Freezing one spin at a time: a lower bound for a triangular prism in the attractive Hubbard model

The six sites have one orbital each, and the nine bonds are 1–2–3, 4–5–6, 1–3, 1–4, 2–5, 3–6 and 4–6. The Hamiltonian is H = −t Σ hᵢⱼ + U Σ nᵢ↑nᵢ↓, where hᵢⱼ = Σσ (c†ᵢσ cⱼσ + h.c.) hops along a bond. Here t = 1 and U = −2, so energies are in units of t.

We bound E₀, the lowest energy of this finite lattice model with six electrons, from below using only 6×6 matrices.

Bounds are rounded outwards (lower ones down, upper ones up), unless marked “about”. Percentages come from the printed numbers.

The one-electron levels are −3, −1, 0 (twice) and 2 (twice), so six free electrons leave an open shell, with two in the two orbitals at 0. Minimizing the one-body part and the interaction separately gives about −14.00. From above, the best determinant found gives −11.2785 and a Lanczos vector of spin 0 over 400 determinants gives E₀ ≤ −11.7645, a correlation energy of 0.4860.

Every multiplet has a state with three electrons of each spin. Write H = H↑ + H↓, where H↑ has the up spins' one-body terms and half of the interaction. The down electrons don't move in H↑ (a Falicov–Kimball model), so its minimum is found by freezing them on three sites, lowering those by 1, and filling the lowest three levels. H↓ has the same minimum. There are 20 patterns, in 3 symmetry classes, and all were bounded in interval arithmetic in <0.01 s. A bond is cut if just one of its ends holds a frozen electron.

frozen on | equivalent patterns | bonds cut | moving electrons there | energy ≥
{1, 2, 4} | 12 | 5 | 2.06 | −5.9286
{2, 3, 4} | 6 | 7 | 2.15 | −5.8529
{1, 2, 3} | 2 | 3 | not unique | −5.6181

With {1, 2, 4} frozen, the filled levels are −3.579, −1.599 and −0.751, and the next is −0.197. Before rounding, the filled levels add up to the table's first energy, so E₀ ≥ 2×(−5.9286) = −11.8572. That closes 96% of the distance from −14.00 to the upper bound and leaves 19% of the correlation energy. A term Σ wᵢ(nᵢ↑ − nᵢ↓) can be moved from one half to the other, but all sites are equivalent and the bound is concave in w, so that gains nothing. For other U and electron numbers N the same steps give:

U | N | a lowest pattern at w = 0 | bonds cut | E₀ ≥ | E₀ ≤ (determinant)
−4 | 6 | {2, 3, 4} | 7 | −16.360 | −15.150
0.5 | 6 | {1, 2, 4} | 5 | −7.413 | −7.333
2 | 6 | {1, 2, 4} | 5 | −5.858 | −5.333
4 | 6 | {2, 3, 4} | 7 | −4.360 | −3.100
8 | 6 | {2, 3, 4} | 7 | −2.880 | −1.695
16 | 6 | {2, 3, 4} | 7 | −1.645 | −0.868
−2 | 2 | {1} | 3 | −6.441 | −6.333
−2 | 4 | {2, 4} | 6 | −9.842 | −9.333
−2 | 8 | {1, 2, 3, 4} | 4 | −13.677 | −13.333
−2 | 10 | {1, 2, 3, 4, 5} | 3 | −12.852 | −12.543